Free energy of the Ising antiferromagnet on the triakis triangular lattice

The infinite triakis triangular lattice has sites A, B and C in each cell (x,y). The bonds are A–B, A–B(−1,0), A–B(0,−1), B–B(1,0), B–B(0,1), B–B(1,−1), B–C, B–C(−1,0), B–C(0,−1) and their translates, where a bare letter means cell 0. Each site has a spin + or −, and δᵢⱼ is 1 for equal spins and 0 otherwise. The Boltzmann weight has a factor (3/5)^δᵢⱼ for each bond. Up to a shift of the energy's zero, that is H = −ΣJσᵢσⱼ with βJ = −0.255. Z sums these weights on a box of N sites with free boundaries. Bound p = lim (ln Z)/N, which is −βf per site.

Bounds are rounded outwards (lower ones down, upper ones up). Gaps and percentages come from the printed numbers.

The best product state found is uniform. By Gibbs–Bogoliubov, p is at least any state's entropy plus its mean log weight, here ln 2 + (3/2) ln(3/5), so p ≥ −0.0731.

Order the sites by y, then x, then letter, and write the weight as a product of one factor W per site, which depends on that site and on a few earlier ones, its shield. Summing over the last site turns its W into a number R(shield), and so on backwards, so each site multiplies Z by between min R and max R. Moving a positive factor from some sites in one W to their translates in another leaves p unchanged, and can make R more even. Each site is numbered 0, and its shield 1, 2, … is the first k of its list, but always includes those before the semicolon, with which it interacts.
A: B(−1,0), B(0,−1); B(1,−1), C(−1,0), C(0,−1), B(2,−1), C(1,−1), B(3,−1), B(−2,0), C(2,−1), C(−2,0)
B: A, C(−1,0), B(−1,0), B(1,−1), C(0,−1), B(0,−1); B(2,−1), C(1,−1), B(3,−1), B(−2,0), C(2,−1)
C: B; B(2,−1), B(1,−1), C(1,−1), B(3,−1), B(−1,0), C(2,−1), C(−1,0), B(4,−1), B(−2,0), C(3,−1)
Shield states are listed up to reversing all spins.

With nothing moved, only the sites that interact with site 0 matter.
A: W = (3/5)^(δ₀₁ + δ₀₂), so R(++) = 9/25 + 1 = 34/25, R(+−) = 2×3/5 = 6/5.
B: W = (3/5)^(δ₀₁ + δ₀₂ + δ₀₃ + δ₀₄ + δ₀₅ + δ₀₆), so R(++++++) = 0.047 + 1 = 1.047, R(+++++−) = R(++++−+) = R(+++−++) = R(++−+++) = R(+−++++) = R(+−−−−−) = 0.0778 + 0.6000 = 0.6778, R(+++−−−) = R(++−+−−) = R(++−−+−) = R(++−−−+) = R(+−++−−) = R(+−+−+−) = R(+−+−−+) = R(+−−++−) = R(+−−+−+) = R(+−−−++) = 2×0.2160 = 0.4320, and otherwise R = 0.4896.
C: W = (3/5)^δ₀₁, and R = 3/5 + 1 = 8/5 always.
Hence, rounding outwards, 6/5 × 0.4320 × 8/5 ≤ e^(3p) ≤ 34/25 × 1.047 × 8/5, and −0.063 ≤ p ≤ 0.275.

At k = 1, move factors from 1,2 of A to 0,4 of B; 1,3 of B to 0,1 of A; 3,6 of B to 0,4 of B; 4,5 of B to 0,2 of B; 2,3 of B to 0,1 of C and 5,6 of B to 0,1 of C.
A: W = (3/5)^(δ₀₁ + δ₀₂) · (9/10)^δ₁₂ · (11/10)^δ₀₁, so R(++) = 0.356 + 0.900 = 1.256, R(+−) = 0.660 + 0.600 = 1.260.
B: W = (3/5)^(δ₀₁ + δ₀₂ + δ₀₃ + δ₀₄ + δ₀₅ + δ₀₆) · (10/9)^(δ₀₂ + δ₀₄ − δ₄₅) · (10/11)^δ₁₃ · (5/4)^(δ₀₄ − δ₃₆) · (12/13)^δ₂₃ · (7/8)^δ₅₆. The 32 sums run from R(+++−−−) = 0.1586 + 0.1983 = 0.3569 to R(++−+++) = 0.0945 + 0.4725 = 0.5670.
C: W = (3/5)^δ₀₁ · (13/12)^δ₀₁ · (8/7)^δ₀₁, and R = 26/35 + 1 = 61/35 always.
Hence, rounding outwards, 1.256 × 0.3568 × 61/35 ≤ e^(3p) ≤ 1.260 × 0.5670 × 61/35, and −0.083 ≤ p ≤ 0.074.

Next, arbitrary moved factors are optimized for each side separately, the lower one by a local search. The upper bound is then the Markov entropy decomposition, which replaces the entropy per site by that of a site given its shield. Gaps are relative to Δ = p + 0.0731, the gain over uniformly random states, which is 0.0689 at the midpoint of the best bounds.
k | shield states | p ≥ | p ≤ | gap/Δ | time
1 | 35 | −0.041 | 0.035 | 110% | 0.07 s
2 | 36 | −0.038 | 0.034 | 104% | 0.08 s
3 | 40 | −0.032 | 0.032 | 93% | 0.1 s
4 | 48 | −0.020 | 0.018 | 55% | 0.08 s
5 | 64 | −0.012 | 0.005 | 25% | 0.07 s
7 | 192 | −0.012 | 0.005 | 25% | 0.1 s
9 | 768 | −0.0062 | −0.0020 | 6.1% | 0.5 s
11 | 3,072 | −0.0056 | −0.0028 | 4.1% | 13 s

Adding C(0,−1) for A and B(3,−1) for C at k = 5 divides the gap by 2.2, while adding B(2,−1) for C at k = 2 removes 5.3% of it. The Bethe approximation, 0.0237, lies 38% of Δ above the best upper bound. At k = 7, the upper bound is 0.275 with nothing moved, no better with one-site factors, 0.006 with pairs, no better with triples and 0.005 with four-site factors, as with all factors.

The local distribution that attains the k = 11 upper bound has, uncertified, ⟨δᵢⱼ⟩ = 0.421, against 0.500 in the product state. With the weight (3/5)^(δᵢⱼ) changed to w^(δᵢⱼ), the bounds on p are these.
w | product state ≥ | k = 7 ≥ | k = 7 ≤
1/4 | −1.232 | −1.046 | −1.021
2/5 | −0.662 | −0.510 | −0.485
1/2 | −0.347 | −0.241 | −0.219
3/5 | −0.074 | −0.012 | 0.005
2/3 | 0.084 | 0.125 | 0.138
3/4 | 0.261 | 0.2827 | 0.2906
5/6 | 0.419 | 0.4285 | 0.4324